The 2pπ level of BH⁵⁺ at R = 2 bohr

An electron in ℝ³ has H = −½Δ − 5/r_A − 1/r_B in atomic units, with A and B fixed 2 apart. In ξ = (r_A+r_B)/2 and η = (r_B−r_A)/2, 2pπ has axial angular momentum m = 1, no node in ξ and no node in η. We enclose the 2pπ eigenvalue E.

Bounds are rounded outwards (lower ones down, upper ones up). Gaps and percentages come from the printed numbers, unless stated otherwise.

At R = 0 the level is the 2p state of charge 6, at −9/2. At large R, 2pπ becomes A's n = 2 parabolic state with n₁ = 0, n₂ = 0, at −25/8. The multipole series −25/8 − 1/R + 6/(25R³) estimates −3.5950, without proof.

With E = −(1/2)p², 2r_Ar_B(H−E) splits into
X = −∂(ξ²−1)∂ + 1/(ξ²−1) + p²(ξ²−1) − 12ξ on ξ > 1 and Y = −∂(1−η²)∂ + 1/(1−η²) + p²(1−η²) − 8η on |η| < 1.
Let α be X's lowest eigenvalue, and β Y's lowest. Both grow with p, and they cancel at the p of 2pπ. So any p and λ with α ≥ λ ≥ −β prove E ≥ −(1/2)p², and the reverse inequalities prove the reverse.

For a lower bound take p = 2.69 and λ = −3.77, and put ν = 12/2p = 600/269 and x = 5.38(ξ−1). Expand in Laguerre functions, f = √x e^(−x/2) Σ cₖLₖ⁽¹⁾(x), whose squared norms go as the binomials C(k+1,1). X is the diagonal 10.76(k+1) − ν(ν−1) − 12, plus D†D with D = x d/dx + x/2 − 331/269, minus 2.69/(x+10.76). D†D is a sum of squares that link neighbouring k. The last term is −1/4 plus more squares, since f²x/(x+10.76) is the minimum of (f−d)² + xd²/10.76 over a second series d with coefficients dₖ. Dropping the squares that reach k ≥ 2 can only lower X + 3.77. It leaves a diagonal tail ≥ 21.0 and this form, exact in the proof and rounded here:
−0.4646c₀² + 20.59c₁² + (0.7305c₀ + 2c₁)² + 0.25(c₀ − d₀)² + 0.5(c₁ − d₁)² + 0.04647(d₀ − d₁)².
Gaussian elimination, here and below on the exact form, gives the pivots 0.296 (d₀), 0.108 (c₀), 0.525 (d₁), 5.37 (c₁). Each negative one counts an eigenvalue under λ, and with no negative pivot, α ≥ −3.77.

On series Σ (2l+1)uₗPₗ⁽¹⁾(η) of associated Legendre functions, Y − 3.77 has the form Σ C(l+1,2)[(2l+1)(l²+l−11.77)uₗ² + 8(l+2)(uₗ−uₗ₊₁)² + 7.2361(l+2)(l+3)(uₗ−uₗ₊₂)²/(2l+3)]. Dropping the squares that reach l ≥ 7 leaves a tail ≥ 44.23 and this symmetric 6×6 band matrix:
l | diagonal | to l+1 | to l+2 | pivot
1 | 12.06 | −24 | −17.37 | 12.1
2 | 95.47 | −96 | −62.02 | 47.7
3 | 507.7 | −240 | −144.7 | 125
4 | 1799 | −480 | −276.3 | 378
5 | 4473 | −840 | – | 1904
6 | 9369 | – | – | 7928
With no negative pivot, β ≥ 3.77 and E ≥ −(1/2)(2.69)² ≥ −3.619.

For an upper bound keep every square, but set the coefficients with k ≥ 2 or l ≥ 7 to zero, which can only raise α and β. At p = 2.68, λ = −3.8 and ν = 150/67, X + 3.8 gives
−0.5034c₀² + 20.43c₁² + (0.7388c₀ + 2c₁)² + 2(−0.2612c₁)² + 0.25(c₀ − d₀)² + 0.5(c₁ − d₁)² + 0.04664(d₀ − d₁)² + 0.1399d₁²,
which is about −0.27 at (d₀, c₀, d₁, c₁) = (12, 14, 0, −1), so α < −3.8. Y − 3.8 gives Σ C(l+1,2)[(2l+1)(l²+l−11.8)uₗ² + 8(l+2)(uₗ−uₗ₊₁)² + 7.1824(l+2)(l+3)(uₗ−uₗ₊₂)²/(2l+3)], which is about −627 at (u₁, u₂, u₃, u₄, u₅, u₆) = (100, 41, 13, 3, 1, 0). So β < 3.8 and E < −3.591.

Keeping N Laguerre and L Legendre terms, and tuning p, gives these bounds on E. The spreads are the distances between the two bounds on α, and on β, at the true p.
N | L | α spread | β spread | lower | upper | gap/(−E) | time
0 | 0 | – | – | −10.9 | none | – | 5 ms
2 | 2 | 0.0005 | 8 | −7.96 | −3.23 | 131% | 8 ms
2 | 4 | 0.0005 | 0.7 | −3.85 | −3.58 | 7.5% | 7 ms
2 | 6 | 0.0005 | 0.005 | −3.6023 | −3.6005 | 0.050% | 7 ms
2 | 8 | 0.0005 | 1×10⁻⁵ | −3.60076 | −3.60059 | 0.0047% | 8 ms
3 | 8 | 6×10⁻⁶ | 1×10⁻⁵ | −3.6006257 | −3.6006207 | 0.00014% | 7 ms
4 | 10 | 2×10⁻⁷ | 7×10⁻⁹ | −3.600621320 | −3.600621266 | 1.5×10⁻⁶% | 8 ms
The first row, with no squares, solves 4p + 6/p − 36/p² = 18.25. With long cuts but one whole group of squares omitted, the bound is −6.03 without p²(1−η²) (67% too low), −4.91 without 8(1−η) (36% too low), −3.73 without D†D (3.6% too low) and −3.614 without the differences of the dₖ (0.37% too low). The estimate −3.5950 was 0.16% too high.

Uncertified, the eigenfunctions of X and Y for 2pπ have ⟨ξ⟩ = 1.418, ⟨ξ²⟩ = 2.097, ⟨η⟩ = 0.633 and ⟨η²⟩ = 0.466. So ⟨1/r_A⟩ = (1.418 + 0.633)/(2.097 − 0.466) = 1.26, ⟨1/r_B⟩ = (1.418 − 0.633)/(2.097 − 0.466) = 0.481. Their unrounded values give ⟨−½Δ⟩ = 3.17 and, by the virial theorem, dE/dR = 0.21.

Changing the number of η nodes from 0, cuts that reach a gap of 0.01% before rounding give:
level | ξ, η nodes | p | N | L | E
2pπ | 0, 0 | 2.7 | 2 | 7 | [−3.6009, −3.6005]
3dπ | 0, 1 | 2.0 | 3 | 7 | [−1.9212, −1.9211]
4fπ | 0, 2 | 1.5 | 4 | 7 | [−1.1666, −1.1665]
5gπ | 0, 3 | 1.2 | 4 | 8 | [−0.73461, −0.73453]
6hπ | 0, 4 | 1.0 | 5 | 8 | [−0.50481, −0.50476]